The lowest σ level of CB¹⁰⁺ at R = 0.38, by local energies

In atomic units and in the 3D continuum, one electron has h = −∇²/2 − 6/r₁ − 5/r₂, with the two centres fixed 0.38 apart. Bound its lowest energy E.

Final and intermediate bounds are rounded outwards (lower ones down, upper ones up), with their coefficients and those of P rounded in the safe direction. Gaps come from the printed bounds.

1. The united atom. Giving the centres 6/11 and 5/11 of the kinetic energy makes h an average of two atoms of charge 11: E ≥ −11²/2 = −60.5.

2. Separation. Put ξ = (r₁ + r₂)/0.38, η = (r₂ − r₁)/0.38, x = (1 − η)/2 and ψ = (ξ + c)^σ·e^(βη − pξ)P(x), with σ = 4.18/(2p) − 1. Then hψ/ψ + 2p²/0.38² = (GP/P − f)/(2r₁r₂), where y = 1/(ξ + c),
f = σ[2pc + σ + 1 − 2(p(c² − 1) + cσ)y + (σ − 1)(c² − 1)y²] and GP = x(1 − x)(4(p² − β²)P + 4βP′ − P″) + (1 − 2x)((2β − 0.38)P − P′).
By Barta's inequality, P > 0 and GP ≥ P·max f prove that h is at least −2p²/R², with R the distance between the centres. P comes from the power series, and a polynomial is nonnegative on [0, 1] if its coefficients' running sums are.
At p = 1.72, σ = 4.18/3.44 − 1 ≈ 0.21512, and c = 0.9 gives f ≤ 0.928 + 0.058y + 0.033y² ≤ 0.968 for 0 < y ≤ 1/1.9.
With β = 0.4, P = 1 − 0.6x + 2.1x² has GP − 0.968P = 0.052 + 0.1224x + 1.72344x² + 21.73872x³ − 23.50656x⁴, with running sums 0.052, 0.1744, 1.89784, 23.63656, 0.13.
So E ≥ −2·1.72²/0.38² = −14792/361 ≥ −40.976.
At p = 1.58, σ = 4.18/3.16 − 1 ≈ 0.32278, and c = 0.9 gives f ≤ 1.345 + 0.007y + 0.042y² ≤ 1.361 for 0 < y ≤ 1/1.9.
With β = 0.4, P = 1 − 0.95x + 1.49x² − 0.4x³ + 0.65x⁴ has GP − 1.361P = 0.009 + 0.01955x − 0.00001x² + 0.040064x³ + 1.141166x⁴ + 5.10688x⁵ − 6.07464x⁶, with running sums 0.009, 0.02855, 0.02854, 0.068604, 1.20977, 6.31665, 0.24201.
So E ≥ −2·1.58²/0.38² = −12482/361 ≥ −34.577.
At p = 1.554, σ = 4.18/3.108 − 1 ≈ 0.34492, and c = 0.9 gives f ≤ 1.4287 − 0.0104y + 0.0430y² ≤ 1.4352 for 0 < y ≤ 1/1.9.
With β = 0.5, P = 1 − 0.82x + 1.2x² − 0.23x³ + 0.45x⁴ + 0.06x⁵ + 0.11x⁶ has GP − 1.4352P = 0.0048 + 0.008128x − 0.01202848x² + 0.05201728x³ + 0.01504048x⁴ + 0.12165952x⁵ + 1.79865904x⁶ − 1.0234168x⁷ − 0.95256304x⁸, with running sums 0.0048, 0.012928, 0.00089952, 0.0529168, 0.06795728, 0.1896168, 1.98827584, 0.96485904, 0.012296.
So E ≥ −2·1.554²/0.38² ≥ −33.448.

3. A trial state. Take e^(−1.4ξ)Y with Y = 1 + 0.3η + 0.5η² + 0.08η³. The volume element is (ξ² − η²)dξ dη. So for charges Z₁ and Z₂ and a decay rate w in ξ, ⟨h⟩ = 2⟨w²(ξ² − 1) + (1 − η²)Y′²/Y² − R(Z₁ + Z₂)ξ − R(Z₁ − Z₂)η⟩/(R²⟨ξ² − η²⟩), with separate averages over ξ and η. The weight e^(−2.8ξ) on ξ > 1 gives ⟨ξ⟩ = 19/14 and ⟨ξ²⟩ = 193/98. Also
Y² = 1 + 0.6η + 1.09η² + 0.46η³ + 0.298η⁴ + 0.08η⁵ + 0.0064η⁶ and (1 − η²)Y′² = 0.09 + 0.6η + 1.054η² − 0.12η³ − 1.0864η⁴ − 0.48η⁵ − 0.0576η⁶.
The weight Y² has mean 18688/13125 on |η| < 1, and gives ⟨η⟩ = 7965/37376, ⟨η²⟩ = 23413/56064 and ⟨(1 − η²)Y′²/Y²⟩ ≈ 0.151579. So
⟨h⟩ ≈ 2(1.4²·0.96939 + 0.151579 − 4.18·1.35714 − 0.38·0.213105)/(0.38²(1.96939 − 0.417612)), and ⟨h⟩ ≤ −33.044.

Result: −33.448 ≤ E ≤ −33.044. Relative to the trial state's total binding, 33.044, the gaps are 83.1% (united atom), 24.0% (P of degree 2), 4.6% (P of degree 4) and 1.2% (P of degree 6). Numerical separation gives −33.054 (uncertified), 0.394 above the lower bound and 0.01 below the upper. At p = 1.554, the best functions of ξ and η would have max f ≈ 1.43289 and min GP/P ≈ 1.47648 (uncertified), where the proof has 1.4352 for both.
With the centres' own energy 30/0.38, the total lies between 45.499 and 45.904, at least 63.499 above the separated limit −18.

Second case. One electron has h = −∇²/2 − 6/r₁ − 5/r₂, with the two centres fixed 0.57 apart.

1. The united atom. As in the last case.

2. Separation. Put ξ = (r₁ + r₂)/0.57, η = (r₂ − r₁)/0.57, x = (1 − η)/2 and ψ = (ξ + c)^σ·e^(βη − pξ)P(x), with σ = 6.27/(2p) − 1. Then hψ/ψ + 2p²/0.57² = (GP/P − f)/(2r₁r₂), where y = 1/(ξ + c),
f = σ[2pc + σ + 1 − 2(p(c² − 1) + cσ)y + (σ − 1)(c² − 1)y²] and GP = x(1 − x)(4(p² − β²)P + 4βP′ − P″) + (1 − 2x)((2β − 0.57)P − P′).
At p = 2.4, σ = 6.27/4.8 − 1 = 0.30625, and c = 0.9 gives f ≤ 1.73 + 0.12y + 0.05y² ≤ 1.81 for 0 < y ≤ 1/1.9.
With β = 0.8, P = 1 − 0.8x + 3.7x² + 1.1x³ + 5.2x⁴ has GP − 1.81P = 0.02 + 0.084x + 0.438x² + 0.56x³ + 100.43x⁴ + 6.696x⁵ − 106.496x⁶, with running sums 0.02, 0.104, 0.542, 1.102, 101.532, 108.228, 1.732.
So E ≥ −2·2.4²/0.57² = −12800/361 ≥ −35.46.
At p = 2.2, σ = 6.27/4.4 − 1 = 0.425, and c = 0.9 gives f ≤ 2.289 + 0.031y + 0.047y² ≤ 2.319 for 0 < y ≤ 1/1.9.
With β = 1, P = 1 − 0.9x + 1.9x² + 0.2x³ + 1.7x⁴ + 1.2x⁵ + 1.4x⁶ has GP − 2.319P = 0.011 + 0.3001x + 0.1009x² − 0.2038x³ + 0.6047x⁴ − 0.4888x⁵ + 56.0434x⁶ − 34.532x⁷ − 21.504x⁸, with running sums 0.011, 0.3111, 0.412, 0.2082, 0.8129, 0.3241, 56.3675, 21.8355, 0.3315.
So E ≥ −2·2.2²/0.57² ≥ −29.80.

3. A trial state. Take e^(−1.9ξ)Y with Y = 1 + 0.6η + 1.2η² + 0.4η³. The weight e^(−3.8ξ) on ξ > 1 gives ⟨ξ⟩ = 24/19 and ⟨ξ²⟩ = 601/361. Also
Y² = 1 + 1.2η + 2.76η² + 2.24η³ + 1.92η⁴ + 0.96η⁵ + 0.16η⁶ and (1 − η²)Y′² = 0.36 + 2.88η + 6.84η² + 2.88η³ − 5.76η⁴ − 5.76η⁵ − 1.44η⁶.
The weight Y² has mean 2036/875 on |η| < 1, and gives ⟨η⟩ = 431/1018, ⟨η²⟩ = 2318/4581 and ⟨(1 − η²)Y′²/Y²⟩ = 561/1018. So
⟨h⟩ ≈ 2(1.9²·0.6648 + 0.55108 − 6.27·1.2632 − 0.57·0.42338)/(0.57²(1.6648 − 0.50600)), and ⟨h⟩ ≤ −27.67.

Result: −29.80 ≤ E ≤ −27.67. Relative to the trial state's total binding, 27.67, the gaps are 119% (united atom), 28.2% (P of degree 4) and 7.7% (P of degree 6). Numerical separation gives −27.71 (uncertified). At p = 2.2, the best functions of ξ and η would have max f ≈ 2.3132 and min GP/P ≈ 2.6917 (uncertified), where the proof has 2.319 for both.
With the centres' own energy 30/0.57, the total lies between 22.83 and 24.97, at least 40.83 above the separated limit −18.